H in an anisotropic trap, odd in z: from a local energy fitted at a few configurations to a proof

An electron moves at distance r from a charge 1 fixed at the origin, and at distance ρ from the z axis. A harmonic trap centred on the origin has frequency 1 along z and 0.3 across. E is the lowest level with angular momentum 0 about the z axis that is odd in z. In atomic units
  H = −∇²/2 + V, with V = −1/r + 9ρ²/200 + z²/2.
A large variational calculation gives E ≈ 1.17635 (computed). The task is to prove a lower bound without a basis set.

The configurations are 0 ≤ ρ ≤ r, and V = −1/r + r²/2 − 91ρ²/200. The lowest state is unique and has no nodes beyond those that its symmetry forces, so it is χ times a function of r and ρ, where χ = z. As ∇²χ = 0, ∇²(χf) = χΔf, where Δf = ∇²f + 2∇χ·∇f/χ. Then
  |∇r|² = 1, |∇ρ|² = 1, ∇r·∇ρ = ρ/r, Δr = 4/r, Δρ = 1/ρ.

The local energy of φ = χ exp(−S) is
  W = Hφ/φ = V + ΔS/2 − |∇S|²/2.
For any state ψ of this form, integration by parts gives ⟨ψ|H − W|ψ⟩ = ∫|∇ψ − ψ∇φ/φ|²/2 ≥ 0, so E ≥ inf W (Barta's inequality). Here S must be finite inside the region. It may have cusps, but no kink across a surface, which would add a delta function to W. It is easy to choose the coefficients that maximize the lowest W on a sample of configurations, but that proves nothing, since the optimum tends to push W down wherever it is not sampled. So minimize W numerically to find a counterexample, a simple configuration where W is lower, add it to the sample, and optimize again. The coefficients are rounded one at a time, optimizing the rest again. Rounding can lower W a little. The final bound is a round number just below inf W, and its gap to E comes from the printed numbers. Where W can diverge, the constraint is that its leading coefficient is not negative. Limits are for ε → 0⁺.

Take S = αr + β ln(5 + r² − ρ²) + γr² + δρ², for which
  W = (2α − 1)/r + 5γ + 2δ + r²/2 − 91ρ²/200 + 3β/(5 + r² − ρ²) − 2βr²/(5 + r² − ρ²)² + 2βρ²/(5 + r² − ρ²)² − (α + 2γr + 2βr/(5 + r² − ρ²))²/2 − (2δρ − 2βρ/(5 + r² − ρ²))²/2 − ρ(2δρ − 2βρ/(5 + r² − ρ²))(α + 2γr + 2βr/(5 + r² − ρ²))/r.
The last three terms of S were picked by scanning about 50 simple ones, with constants sized from the variational wave function. That scan already optimized S over all configurations, and proved E ≥ 1.104 with
  S = 0.5r − 0.357 ln(5 + r² − ρ²) + 0.466r² − 0.35ρ².
Here the coefficients are found again from a sample, and the known optimum's gap to E sets how finely to round, and when to stop.

Begin with a sample of typical configurations, drawn at random from the variational wave function and moved to the nearest points of a coarse grid:
  r = 2, ρ = 1 (at 30° to the axis): W = −α²/2 − 3αβ/8 − 4αγ − αδ − 3β²/32 − 3βγ/2 − 8γ² − 4γδ − 2δ² + α + 9β/32 + 5γ + 2δ + 209/200
  r = 1.5, ρ = 1 (at 42° to the axis): W ≈ 0.003333 + 1.333α + 0.416β + 5γ + 2δ − (0.7071α + 0.1886β + 2.121γ + 0.9428δ)² − (0.1687β − 1.054δ)²
  r = 2, ρ = 2 (perpendicular to the axis): W ≈ −0.32 + α + 0.6β + 5γ + 2δ − (0.707α + 2.83γ + 2.83δ)²
  r = 1.2, ρ = 1 (at 56° to the axis): W ≈ −0.568 + 1.67α + 0.522β + 5γ + 2δ − (0.707α + 0.0953β + 1.7γ + 1.18δ)² − (0.144β − 0.782δ)²
  r = 2.5, ρ = 2 (at 53° to the axis): W ≈ 0.905 + 0.8α + 0.3282β + 5γ + 2δ − (0.7071α + 0.1756β + 3.536γ + 2.263δ)² − (0.2341β − 1.697δ)²

Round 1. The best coefficients for the sample are about δ = −0.34, γ = 0.55, β = −0.24 and α = 0.16, and the lowest W in it is then 1.200. That is above the computed E, so W must be lower somewhere else.
A counterexample is r = ε, ρ = 0 (at the origin, along the axis), where
  εW → 2α − 1.
With these coefficients that is −0.68, so W → −∞. Add it to the sample.

Round 2. The best coefficients for the sample are about δ = −0.28, γ = 0.42, β = 0.004 and α = 0.5, and the lowest W in it is then 1.160.
A counterexample is r = 10, ρ = 10 (perpendicular to the axis), where
  W ≈ 4.4 + 0.2α + 0.6β + 5γ + 2δ − (0.70711α + 14.142γ + 14.142δ)².
With these coefficients that is 0.597. Add it to the sample.

Round 3. The best coefficients for the sample are about δ = −0.3, γ = 0.43, β = −0.085 and α = 0.5, and the lowest W in it is then 1.159.
A counterexample is r = 6, ρ = 6 (perpendicular to the axis), where
  W ≈ 1.453 + 0.3333α + 0.6β + 5γ + 2δ − (0.7071α + 8.485γ + 8.485δ)².
With these coefficients that is 0.997. Add it to the sample.

Round 4. The best coefficients for the sample are about δ = −0.322, γ = 0.444, β = −0.183 and α = 0.5, and the lowest W in it is then 1.158.
A counterexample is r = 4, ρ = 4 (perpendicular to the axis), where
  W ≈ 0.47 + 0.5α + 0.6β + 5γ + 2δ − (0.7071α + 5.657γ + 5.657δ)².
With these coefficients that is 1.097. Add it to the sample.

Round 5. The best coefficients for the sample are about δ = −0.34, γ = 0.454, β = −0.26 and α = 0.5, and the lowest W in it is then 1.156.
A counterexample is r = 1, ρ = 0 (along the axis), where
  W ≈ −0.5 + 2α + 0.4444β + 5γ + 2δ − (0.7071α + 0.2357β + 1.414γ)².
With these coefficients that is 1.101. Add it to the sample.

Round 6. The best coefficients for the sample are about δ = −0.31, γ = 0.41, β = −0.13 and α = 0.61, and the lowest W in it is then 1.131.
A counterexample is r = 1.5, ρ = 0 (along the axis), where
  W ≈ 0.4583 + 1.333α + 0.3282β + 5γ + 2δ − (0.7071α + 0.2926β + 2.121γ)².
With these coefficients that is 1.064. Add it to the sample.

Round 7. The best coefficients for the sample are about δ = −0.37, γ = 0.484, β = −0.48 and α = 0.5, and the lowest W in it is then 1.110.
A counterexample is r = 7, ρ = 0 (along the axis), where
  W ≈ 24.357 + 0.28571α + 0.021948β + 5γ + 2δ − (0.70711α + 0.18332β + 9.8995γ)².
With these coefficients that is 0.597. Add it to the sample.

Round 8. The best coefficients for the sample are about δ = −0.36, γ = 0.473, β = −0.43 and α = 0.507, and the lowest W in it is then 1.110.
A counterexample is r = 3, ρ = 3 (perpendicular to the axis), where
  W ≈ 0.07167 + 0.6667α + 0.6β + 5γ + 2δ − (0.7071α + 4.243γ + 4.243δ)².
With these coefficients that is 1.095. Add it to the sample.

Round 9. The best coefficients for the sample are about δ = −0.33, γ = 0.448, β = −0.247 and α = 0.5, and the lowest W in it is then 1.107.
No configuration is much lower now. With S = 0.5r − 0.247 ln(5 + r² − ρ²) + 0.448r² − 0.33ρ², the inequality W ≥ 1.1, with its denominators cleared, was verified rigorously for all configurations by Bernstein subdivision. That proves E ≥ 1.1, which leaves a gap of 0.076 to the computed E. This bound is worse than the 1.104 that the scan had already proved. Without rounding, the lowest W in the sample could reach 1.107 (computed). So no coefficients can give more than about that, and the rest of the gap needs more terms.